Exact dimer ground states of a spin-½ chain with two dimers per cell

Each cell n ∈ ℤ has spins aₙ, bₙ, cₙ and dₙ of length ½ (ħ = 1), in that order. With Tₙ = aₙ + bₙ and Uₙ = cₙ + dₙ,

H = D + λV, D = Σₙ [0.5 Tₙ² + 0.5 Uₙ²], V = Σₙ [cₙ·Tₙ₊₁ + dₙ·Tₙ₊₁ + cₙ·Tₙ + 2 dₙ·Tₙ].

Singlets on these dimers have energy 0. Bracket the range −λ₋ ≤ λ ≤ λ₊ in which no state is lower.

Bounds are rounded outwards (lower ones down, upper ones up), but values after ≈ are rounded to the nearest. Percentages come from the printed bounds.

If C is a spin, or a sum of spins, outside a dimer of total spin T, and has length at most ℓ, then −r T²/2 ≤ C·T ≤ ℓ T²/2, with r = 1 for ℓ = ½ and ℓ + 1 otherwise, the triplet being the worst case. H ≥ 0 as long as each dimer's term in D pays for its terms in λV.

For λ > 0, the terms of V, grouped by dimer, obey (cₙ₋₁ + dₙ₋₁ + cₙ + dₙ)·Tₙ + dₙ·Tₙ ≥ −(3 + 1) Tₙ²/2, so λ₊ ≥ 1/4. H is also the sum of the translates of

0.375 T₁² + 0.125 T₂² + 0.5 U₁² + λ[c₁·T₂ + d₁·T₂ + c₁·T₁ + 2 d₁·T₁],

which on a₁…b₂ first turns negative at |λ| = 0.5833 for total spin 0, 0.5155 for 1 and 1.1009 for 2 (and no sooner for any other), so λ₊ ≥ 0.515.

Any state with ⟨λV⟩ < 0 wins once |λ| > ⟨D⟩/|⟨V⟩|. Trial states that gained little or nothing are left out. As a product state that repeats every cell, couple a₁ + b₁ (spin 1) with d₁ to total spin ½, pointing up, so that, for example, ⟨a₁·d₁⟩ = −1/2, ⟨aᶻ₁⟩ = 1/3 and ⟨dᶻ₁⟩ = −1/6; point c₁ down. Per cell this has ⟨D⟩ = 11/6 and ⟨V⟩ = −25/9, so λ₊ ≤ 33/50 ≈ 0.6600. The best state of a finite run, with singlets elsewhere, gives λ₊ ≤ 0.6136 on a₁…d₂ (total spin 0) and 0.5938 on a₁…d₃ (0). Matrix-product states of bond dimension χ give λ₊ ≤ 1.9557/3.5150 ≤ 0.5564 (χ = 4), 1.9305/3.5308 ≤ 0.5468 (χ = 8) and 1.9314/3.5380 ≤ 0.546 (χ = 16). Sharing each term among its copies in a cluster, equally or optimally, gives these lower bounds on λ₊:

best cluster tried of each length | equal shares | optimized | short of 0.546 by | time
a₁…b₂ | 0.4999 | 0.515 | 5.7% | 0.03 s
a₁…c₂ | 0.486 | 0.515 | 5.7% | 0.04 s
a₁…d₂ | 0.478 | 0.519 | 4.9% | 0.07 s
d₁…d₃ | 0.483 | 0.523 | 4.2% | 0.1 s
c₁…d₃ | 0.5119 | 0.5365 | 1.7% | 0.3 s
b₁…d₃ | 0.5119 | 0.5365 | 1.7% | 0.7 s
c₁…b₄ | 0.427 | 0.5377 | 1.5% | 5 s

So 0.5377 ≤ λ₊ ≤ 0.546. The lower bound comes from the row c₁…b₄, and the upper from the state with χ = 16, by separate certificates that are not printed.

For λ < 0, the terms of −V, grouped by dimer, obey −(cₙ₋₁ + dₙ₋₁ + cₙ + dₙ)·Tₙ − dₙ·Tₙ ≥ −(2 + 1/2) Tₙ²/2, so λ₋ ≥ 2/5. H is also the sum of the translates of

0.25 T₁² + 0.25 T₂² + 0.5 U₁² + λ[c₁·T₂ + d₁·T₂ + c₁·T₁ + 2 d₁·T₁],

which on a₁…b₂ first turns negative at |λ| = 5.7016 for total spin 0, 2.1861 for 1, 1.0000 for 2 and 0.8000 for 3, so λ₋ ≥ 0.8.

As a product state that repeats every cell, point a₁, b₁, c₁, d₁ up. Per cell this has ⟨D⟩ = 2 and ⟨V⟩ = 5/2, so λ₋ ≤ 4/5. So λ₋ = 4/5 exactly.